Sharing out the kinetic energy in Li₂He₂H₄¹³⁺ as a piece of the face-centred cubic lattice

Nuclei 1–8, of charges 3, 1, 2, 1, 1, 2, 1, 3, are fixed at (0,0,1), (0,1,0), (1,0,0), (1,2,0), (2,0,1), (2,2,1), (3,1,1) and (3,2,0), in units of 0.6/√2. An electron in ℝ³, at distances r₁, …, r₈ from them, has H = −½Δ − 3/r₁ − 1/r₂ − 2/r₃ − 1/r₄ − 1/r₅ − 2/r₆ − 1/r₇ − 3/r₈ in atomic units. How well do fragments of fewer than 8 nuclei bound its ground energy E from below?

Bounds are rounded outwards (lower ones down, upper ones up). Gaps, and the percentages of them closed, come from the printed bounds.

The point group Ci makes the sites within {1,8}, {2,7}, {3,6} and {4,5} equivalent. The distances are
site | to 1 | to 2 | to 3 | to 4 | to 5 | to 6 | to 7 | to 8
1 | 0 | 0.6 | 0.6 | 1.04 | 0.849 | 1.2 | 1.34 | 1.59
2 | 0.6 | 0 | 0.6 | 0.6 | 1.04 | 1.04 | 1.34 | 1.34
3 | 0.6 | 0.6 | 0 | 0.849 | 0.6 | 1.04 | 1.04 | 1.2
4 | 1.04 | 0.6 | 0.849 | 0 | 1.04 | 0.6 | 1.04 | 0.849

If H is an average of Hamiltonians with charges on fewer sites, E is at least the average of their ground energies, since H's ground state is a trial state for each of these fragments. If each fragment's weight is shared among its images under Ci, it's enough to match the total charges 6 on {1,8}, 2 on {2,7}, 4 on {3,6} and 2 on {4,5}. Single atoms do best with charge 14 each and the weights 3/7, 1/7, 2/7 and 1/7, which gives E ≥ −98. For more sites, a search with linear programs picks weights, and charges in steps of 1. Beyond pairs it skips some sets of sites, favouring the most spread out. Pairs are certified in spheroidal coordinates, larger fragments by Birman–Schwinger.

With nearest-neighbour pairs:
−½Δ − 8/r₁ − 6/r₂ (sites 0.6 apart) ≥ −42.29, weight 1/12
−½Δ − 8/r₁ − 6/r₃ (sites 0.6 apart) ≥ −42.29, weight 2/3
−½Δ − 6/r₂ − 8/r₄ (sites 0.6 apart) ≥ −42.29, weight 1/4
The charges add up: (1/12)(8) + (2/3)(8) = 6 on {1,8}; (1/12)(6) + (1/4)(6) = 2 on {2,7}; (2/3)(6) = 4 on {3,6}; (1/4)(8) = 2 on {4,5}. So E ≥ −(1/12)(42.29) − (2/3)(42.29) − (1/4)(42.29) ≥ −42.29.

With all pairs:
−½Δ − 7/r₁ − 7/r₈ (sites 1.59 apart) ≥ −28.93, weight 3/7
−½Δ − 7/r₂ − 7/r₇ (sites 1.34 apart) ≥ −29.77, weight 1/7
−½Δ − 7/r₃ − 7/r₆ (sites 1.04 apart) ≥ −31.46, weight 2/7
−½Δ − 7/r₄ − 7/r₅ (sites 1.04 apart) ≥ −31.46, weight 1/7
The charges add up: (3/7)(14) = 6 on {1,8}; (1/7)(14) = 2 on {2,7}; (2/7)(14) = 4 on {3,6}; (1/7)(14) = 2 on {4,5}. So E ≥ −(3/7)(28.93) − (1/7)(29.77) − (2/7)(31.46) − (1/7)(31.46) ≥ −30.14.

With triples:
−½Δ − 4/r₁ − 4/r₃ − 5/r₆ (sites 0.6, 1.2, 1.04 apart) ≥ −21.09, weight 17/75
−½Δ − 5/r₁ − 5/r₃ − 6/r₆ ≥ −28.49, weight 1/15
−½Δ − 4/r₁ − 4/r₃ − 5/r₈ (sites 0.6, 1.59, 1.2 apart) ≥ −20.01, weight 23/75
−½Δ − 5/r₁ − 5/r₄ − 5/r₇ (sites 1.04, 1.34, 1.04 apart) ≥ −22.68, weight 2/5
The charges add up: (17/75)(4) + (1/15)(5) + (23/75)(9) + (2/5)(5) = 6 on {1,8}; (2/5)(5) = 2 on {2,7}; (17/75)(9) + (1/15)(11) + (23/75)(4) = 4 on {3,6}; (2/5)(5) = 2 on {4,5}. So E ≥ −(17/75)(21.09) − (1/15)(28.49) − (23/75)(20.01) − (2/5)(22.68) ≥ −21.89.

With quadruples:
−½Δ − 3/r₁ − 3/r₂ − 3/r₇ − 3/r₈ (sites 0.6, 1.34, 1.59, 1.34, 1.34, 0.6 apart) ≥ −15.21, weight 1/6
−½Δ − 3/r₁ − 3/r₃ − 3/r₆ − 3/r₈ (sites 0.6, 1.2, 1.59, 1.04, 1.2, 0.6 apart) ≥ −16.11, weight 1/3
−½Δ − 4/r₁ − 4/r₃ − 4/r₆ − 4/r₈ ≥ −23.50, weight 1/8
−½Δ − 4/r₁ − 4/r₄ − 4/r₅ − 4/r₈ (sites 1.04, 0.849, 1.59, 1.04, 0.849, 1.04 apart) ≥ −22.11, weight 1/4
−½Δ − 4/r₂ − 4/r₃ − 4/r₆ − 4/r₇ (sites 0.6, 1.04, 1.34, 1.04, 1.04, 0.6 apart) ≥ −24.51, weight 1/8
The charges add up: (1/6)(6) + (1/3)(6) + (1/8)(8) + (1/4)(8) = 6 on {1,8}; (1/6)(6) + (1/8)(8) = 2 on {2,7}; (1/3)(6) + (1/8)(8) + (1/8)(8) = 4 on {3,6}; (1/4)(8) = 2 on {4,5}. So E ≥ −(1/6)(15.21) − (1/3)(16.11) − (1/8)(23.50) − (1/4)(22.11) − (1/8)(24.51) ≥ −19.44.

All 8 nuclei together, with 9 Sturmian shells each, give −18.133 ≤ E ≤ −18.056 in 2.6 s. Gaps are measured from −18.056.
fragments | site sets tried | lower | gap/(−E) | previous gap closed | added time
atoms | 4 | −98 | 443% | – | –
nearest-neighbour pairs | 5 | −42.29 | 134% | 70% | 0.5 s
all pairs | 16 | −30.14 | 67% | 50% | 0.6 s
triples | 15 | −21.89 | 21% | 68% | 21 s
quadruples | 13 | −19.44 | 7.7% | 64% | 31 s

By weight, the chosen pairs are 1.32 apart, against 0.919 over all 28 pairs. Searching again without one pair and its equivalents takes −30.14 to −30.39 for {1,8}, −30.38 for {4,5}, −30.27 for {3,6} and −30.26 for {2,7}. The pair bound lets each fragment choose its own state, with these uncertified moments:
state | ⟨−½Δ⟩ | ⟨1/r⟩ at 1,8 | ⟨1/r⟩ at 2,7 | ⟨1/r⟩ at 3,6 | ⟨1/r⟩ at 4,5
{1,8}, charges 7, 7 | 24.4 | 3.81 | – | – | –
{2,7}, charges 7, 7 | 24.2 | – | 3.86 | – | –
{3,6}, charges 7, 7 | 23.5 | – | – | 3.92 | –
{4,5}, charges 7, 7 | 23.5 | – | – | – | 3.92
all 8 | 4.1 | 1.54 | 1.43 | 1.77 | 1.51
On average they pay 24.0 of kinetic energy for 54.1 of attraction, where the real state pays 4.1 for 22.2.